An electron and a repulsive charge in a spherical cavity with a Neumann wall: local-energy bounds

In effective atomic units, H = −½∇² + 1/r acts in the 3D continuum region r < 1.5, with ∂ψ/∂r = 0 at r = 1.5. Bound E, the lowest level with ℓ = 1, from both sides. Levels are counted within that sector.

Bounds, including intermediate ones, are rounded outwards (lower ones down, upper ones up). Gaps and shortfalls come from the printed numbers.

Since 1/r ≥ 2/3, and the lowest level without it is at least 0.9628, E ≥ 1.629.

Put r = 1.5x and write the radial function as r f(x). On 0 < x < 1,
  Hf = [−2x f″ − 8f′ + 6f]/(9x).
The boundary condition is f′(1) = −f(1). If f > 0 inside, E lies between the extremes of the local energy e = Hf/f (Barta). For e to stay finite, f needs f′(0) = (3/4)f(0) (the cusp).

For f = a₀ + a₁x + a₂x² that means 3a₀ − 4a₁ = 0 and a₀ + 2a₁ + 3a₂ = 0, so f = 12 + 9x − 10x². Then e = (254 − 60x)/(108 + 81x − 90x²), which is least near x = 0.64 and greatest at x = 0, so 1.753 ≤ E ≤ 127/54.

Degree 4 allows:
  f = 12 + 9x − 7x² − 6x³ + 3x⁴,
  f′ = 9 − 14x − 18x² + 12x³,
  f″ = −14 − 36x + 36x²,
  9x·Hf = 194x + 174x² − 204x³ + 18x⁴,
  e = (194 + 174x − 204x² + 18x³)/(108 + 81x − 63x² − 54x³ + 27x⁴).
Expand both polynomials in x^j(1 − x)^(4 − j):
j | numerator | denominator | ratio
0 | 194 | 108 | 1.7963
1 | 950 | 513 | 1.8519
2 | 1482 | 828 | 1.7899
3 | 908 | 495 | 1.8343
4 | 182 | 99 | 1.8384
The denominators are positive, so f has no other zero and e is a weighted mean of the ratios. Rows 2 and 1, rounded outwards, prove 1.7898 ≤ E ≤ 1.8519. Subdivision sharpens that to 1.7962 ≤ E ≤ 1.8384, with e least at x = 0.

Degree 7 does better:
  f = 416 + 312x − 249x² − 184x³ + 52x⁴ + 47x⁵ − 13x⁶ − x⁷,
  f′ = 312 − 498x − 552x² + 208x³ + 235x⁴ − 78x⁵ − 7x⁶,
  f″ = −498 − 1104x + 624x² + 940x³ − 390x⁴ − 42x⁵,
  9x·Hf = 6852x + 5130x² − 4016x³ − 3448x⁴ + 1686x⁵ + 62x⁶ − 6x⁷,
  e = (6852 + 5130x − 4016x² − 3448x³ + 1686x⁴ + 62x⁵ − 6x⁶)/(3744 + 2808x − 2241x² − 1656x³ + 468x⁴ + 423x⁵ − 117x⁶ − 9x⁷).
Expand both polynomials in x^j(1 − x)^(7 − j):
j | numerator | denominator | ratio
0 | 6852 | 3744 | 1.83013
1 | 53094 | 29016 | 1.82982
2 | 170656 | 93231 | 1.83046
3 | 293242 | 160299 | 1.82934
4 | 290154 | 158634 | 1.82908
5 | 165114 | 90225 | 1.83002
6 | 50048 | 27360 | 1.82924
7 | 6260 | 3420 | 1.83041
Rows 4 and 2, rounded outwards, prove 1.82907 ≤ E ≤ 1.83047. Subdivision sharpens that to 1.82954 ≤ E ≤ 1.83041, with e least near x = 0.61.

The next level in the sector is Δ ≈ 7.41 higher. Polynomials fitted to flatten e about a numerical solution's energy, checked exactly, give:
degree | lower | upper | gap/Δ | seconds
4 | 1.822 | 1.837 | 0.0020 | 0.007
6 | 1.82971 | 1.82992 | 2.8e-5 | 0.009
8 | 1.8298126 | 1.8298143 | 2.3e-7 | 0.01

At E ≈ 1.8298 the eigenfunction's series begins 1 + 0.75x − 0.598x² − 0.443x³ + 0.129x⁴ + 0.101x⁵, and f/416 begins 1 + 0.75x − 0.599x² − 0.442x³ + 0.125x⁴ + 0.113x⁵. The printed f of degree 7 has ⟨r⟩ ≈ 1.219, against 1.219 for the eigenfunction (both uncertified). Its bounds are 1.2e-4 Δ apart, while its mean energy agrees with E to 1e-8 Δ. The comparison bound falls short of the best upper bound by 0.027 Δ (potential's minimum).

Local-energy bounds on the lowest level at four values of ℓ:
ℓ | lower | upper
0 | 0.9607 | 0.9608
1 | 1.8298 | 1.8299
2 | 3.3056 | 3.3057
3 | 5.3262 | 5.3263
So E lies above the lowest level of ℓ = 0, and below every level of ℓ = 2 and 3.